Bounds on the lowest ²Eu and ⁴A₂g levels of three electrons on charges 1, 3/2, 3/2, 3/2 and 3/2 (centred square, R = 1.5 bohr)

Three electrons move in the continuum around fixed point charges: X(2), X(3), X(4) and X(5) go round a square, at a distance R from X(1) at its centre, where R = 1.5. In atomic units Ĥ = h₁ + h₂ + h₃ + 1/r₁₂ + 1/r₁₃ + 1/r₂₃, with h = −∇²/2 − 1/r_X(1) − (3/2)/r_X(2) − (3/2)/r_X(3) − (3/2)/r_X(4) − (3/2)/r_X(5). Energies omit the Coulomb energy among the centres, 4·(3/2)/1.5 + 4·(9/4)/2.121 + 2·(9/4)/3 ≈ 9.743. The point group is D4h, with X(1) at (0, 0, 0) and X(2) at (1.50, 0, 0) and the others placed by symmetry. In each of the sectors ²Eu (transforming like x) and ⁴A₂g (transforming like xy(x² − y²)), the levels are E₀ ≤ E₁ ≤ …, with each multiplet counted once. Enclose E₀.

Bounds are rounded outwards (lower ones and ρ down, upper ones up). Percentage gaps come from the printed numbers.

The simplest bound unites the centres. With the hydrogen-like g_A = −∇²/2 − 7/r_A, h = (1/7)g_X(1) + (3/14)g_X(2) + (3/14)g_X(3) + (3/14)g_X(4) + (3/14)g_X(5), so dropping the repulsion and filling each g's shells gives at least −55.125 for doublets (1s² 2s) and −36.75 for quartets (1s 2s 2p). The states of h below −1.2 are counted by the eigenvalues above 1 of its Birman–Schwinger kernel. Expanding that in 1425 Sturmians, with a bound on the rest, shows that eigenvalue number 27 is at most 0.971, so there are only 26: 5×a₁g + 4×eu + 2×b₁g + 3×a₂u + 2×b₂g + 2×eg + b₂u + b₁u. Gaussian orbitals |i⟩ approximate those, and 2×eu + b₂g + eg + a₁g more allow for correlation. Bounds on their residuals prove h ≥ Σ eᵢ|i⟩⟨i| − 1.2(1 − P), where P projects on all 34. These are the main ones used below, with their radius about the centre of charge, their mean inverse distance from each kind of centre (which shows where they sit) and their e:

orbital | √⟨r²⟩ | ⟨1/r_X(1)⟩ | ⟨1/r_X(2)⟩ | e
1a₁g | 1.21 | 1.22 | 0.71 | −4.454
1eu | 1.61 | 0.72 | 0.76 | −3.657
1b₁g | 1.79 | 0.63 | 0.80 | −3.150
2a₁g | 1.81 | 1.07 | 0.65 | −2.777
1a₂u | 1.7 | 0.72 | 0.52 | −2.741
2eu | 2.9 | 0.46 | 0.42 | −1.844
3eu | 2.4 | 0.51 | 0.54 | −1.782

Without repulsion a configuration has its bare energy, the sum of its e. Bazley's projection restores part of the repulsion: by Cauchy–Schwarz, 1/r₁₂ is at least the operator that is (Q r₁₂ Q)⁻¹ on a set Q of orbital pairs and 0 elsewhere. One use of it is to split Ĥ into pairs, as half the sum of hᵢ + hⱼ + 2/rᵢⱼ. Each term is then above −7.147 (³Eu) as a triplet and −7.570 (¹A₁g) as a singlet. That gives (3/4)(−7.147 − 7.570) ≥ −11.038 for doublets, which have on average 3/2 pairs of each kind, and (3/2)(−7.147) ≥ −10.721 for quartets, whose three pairs are all triplets. With the three projected repulsions kept together, a state with an electron outside P is only known to lie above the other two electrons' bound plus that electron's −1.2. That is a ceiling on the bounds, at −8.191 − 1.2 = −9.391 for doublets and −7.615 − 1.2 = −8.815 for quartets. With all pairs in Q, the sectors with the lowest bounds are:

sector | lowest configuration | bare | configurations | E₀ ≥
²Eu | (1a₁g)² 1eu | −4.454 − 4.454 − 3.657 = −12.565 | 1708 | −10.770
²B₁g | (1a₁g)² 1b₁g | −4.454 − 4.454 − 3.150 = −12.058 | 831 | −10.365
²B₂g | 1a₁g (1eu)² | −4.454 − 3.657 − 3.657 = −11.768 | 876 | −10.191
²A₁g | 1a₁g (1eu)² | −4.454 − 3.657 − 3.657 = −11.768 | 919 | −10.073
²A₂g | 1a₁g (1eu)² | −4.454 − 3.657 − 3.657 = −11.768 | 789 | −9.979
⁴A₂g | 1a₁g (1eu)² | −4.454 − 3.657 − 3.657 = −11.768 | 399 | −10.300
⁴Eu | 1a₁g 1eu 1b₁g | −4.454 − 3.657 − 3.150 = −11.261 | 755 | −9.846
⁴Eg | 1a₁g 1eu 1a₂u | −4.454 − 3.657 − 2.741 = −10.852 | 733 | −9.387
⁴B₂g | (1eu)² 1b₁g | −3.657 − 3.657 − 3.150 = −10.464 | 384 | −9.148
⁴B₂u | 1a₁g 1b₁g 1a₂u | −4.454 − 3.150 − 2.741 = −10.345 | 361 | −8.932

The next bare energies in ²Eu are 1a₁g 1eu 1b₁g at −11.261, (1eu)³ at −10.971 and 1a₁g 1eu 2a₁g at −10.888. The next bare energies in ⁴A₂g are (1eu)² 2a₁g at −10.091, 1a₁g 1eu 2eu at −9.955 and 1a₁g 1eu 3eu at −9.893. With Q limited to pairs of the lowest orbitals (42 s in all), the ceiling and the first two levels' bounds are:

orbitals | ²Eu ceiling | E₀ ≥ | E₁ ≥ | ⁴A₂g ceiling | E₀ ≥ | E₁ ≥
3 | −9.446 | −10.889 | −10.804 | −8.853 | −10.393 | −9.885
4 | −9.443 | −10.869 | −10.426 | −8.848 | −10.380 | −9.634
5 | −9.417 | −10.839 | −10.062 | −8.833 | −10.362 | −9.478
7 | −9.413 | −10.828 | −10.058 | −8.831 | −10.344 | −9.476
12 | −9.407 | −10.808 | −9.990 | −8.824 | −10.328 | −9.407
17 | −9.402 | −10.798 | −9.733 | −8.822 | −10.321 | −9.019
26 | −9.400 | −10.794 | −9.728 | −8.821 | −10.317 | ceiling
30 | −9.395 | −10.778 | −9.713 | −8.816 | −10.305 | ceiling
34 | −9.391 | −10.770 | −9.706 | −8.815 | −10.300 | ceiling

For a normalized ψ of K symmetrized correlated Gaussians, λ = ⟨Ĥ⟩ is an upper bound and r = (Ĥ − λ)ψ is the residual. If λ < ρ ≤ E₁, then (Ĥ − E₀)(Ĥ − ρ) ≥ 0, which gives Temple's E₀ ≥ λ − ‖r‖²/(ρ − λ). Even with half its kinetic energy, h is certified to stay above −5.7. So with T the electrons' kinetic energy and any s > 0, Ĥ + c ≥ (T + s)/2 for c = 17.1 + s/2. Dividing the product by Ĥ + c discounts the residual's short wavelengths, and gives the weighted bound E₀ ≥ λ − μ(ρ + c)/(ρ − λ) for a certified μ ≥ 2⟨r|(T + s)⁻¹|r⟩. Both norms are rounded up far enough to cover the rounding of λ.

²Eu has ρ = −9.706, s = 2 and c = 18.1:

K | λ | ‖r‖² | μ | Temple's bound | weighted bound | seconds
2 | −10.411 | 4.33 | 0.431 | −16.56 | −15.543 | 0.3
4 | −10.587 | 4.04 | 0.239 | −15.18 | −12.865 | 0.6
8 | −10.657 | 2.97 | 0.109 | −13.79 | −11.620 | 1.5
16 | −10.694 | 2.23 | 0.0524 | −12.96 | −11.140 | 4.3
32 | −10.712 | 1.64 | 0.0203 | −12.35 | −10.882 | 15
64 | −10.7192 | 0.856 | 0.00689 | −11.565 | −10.7763 | 59
128 | −10.7215 | 0.510 | 0.00217 | −11.224 | −10.7395 | 230

In the last row ρ − λ = 1.0155, so the weighted bound subtracts 0.00217·8.394/1.0155 ≤ 0.0180.

⁴A₂g has ρ = −8.815, s = 5 and c = 19.6:

K | λ | ‖r‖² | μ | Temple's bound | weighted bound | seconds
1 | −10.016 | 5.18 | 0.335 | −14.33 | −13.025 | 0.3
2 | −10.172 | 4.21 | 0.146 | −13.28 | −11.333 | 0.4
4 | −10.233 | 2.83 | 0.0663 | −12.23 | −10.738 | 1.0
8 | −10.265 | 2.09 | 0.0285 | −11.71 | −10.477 | 2.5
16 | −10.2770 | 1.34 | 0.00944 | −11.194 | −10.3467 | 9.7
32 | −10.2807 | 0.587 | 0.00283 | −10.682 | −10.3016 | 31
64 | −10.28191 | 0.385 | 0.000627 | −10.545 | −10.28652 | 120

In the last row ρ − λ = 1.46691, so the weighted bound subtracts 0.000627·10.785/1.46691 ≤ 0.00461.

Here are the lower bounds together. In brackets is each one's gap to the best upper bound, relative to the ionization energy (the ion's ground energy, from a separate trial function, less this level's upper bound: −8.164 + 10.721 = 2.557 for ²Eu) and the mean electron repulsion (1.420 for ⁴A₂g).

method | ²Eu | ⁴A₂g
united centres | −55.125 (1737%) | −36.75 (1864%)
bare | −12.565 (72%) | −11.768 (105%)
pairs | −11.038 (12%) | −10.721 (31%)
Bazley, 34 orbitals | −10.770 (1.9%) | −10.300 (1.3%)
Temple | −11.224 (20%) | −10.545 (19%)
weighted | −10.7395 (0.70%) | −10.28652 (0.32%)
E₀ ∈ | [−10.7395, −10.7215] | [−10.28652, −10.28191]

⁴A₂g − ²Eu is in [0.43498, 0.45759], and the first row whose bound on ⁴A₂g proves that order is "pairs". Adding at least 9.742 for the centres puts ²Eu above −0.998, at least 2.377 above separated centres with one 1s electron on a charge 3/2, one 1s electron on another charge 3/2 and one 1s electron on another charge 3/2 (−9/8 − 9/8 − 9/8 = −3.375). Adding at least 9.742 for the centres puts ⁴A₂g above −0.545, at least 2.830 above separated centres with one 1s electron on a charge 3/2, one 1s electron on another charge 3/2 and one 1s electron on another charge 3/2. The lowest doublet is ²Eu, as the same methods give ²B₁g ≥ −10.365, ²B₂g ≥ −10.191, ²A₁g ≥ −10.073 and at least −9.979 in every other sector. The lowest quartet is ⁴A₂g, as the same methods give ⁴Eu ≥ −9.846, ⁴Eg ≥ −9.387, ⁴B₂g ≥ −9.148 and at least −8.932 in every other sector. The last trial functions have these means, which are not bounds (Σ runs over the electrons or their pairs, and equivalent centres are averaged):

state | kinetic energy | r₁₂ | Σ1/rᵢⱼ | Σ1/r_X(1) | Σ1/r_X(2)
²Eu | 3.340 | 2.15 | 1.683 | 2.785 | 2.160
⁴A₂g | 3.965 | 2.36 | 1.420 | 2.447 | 2.203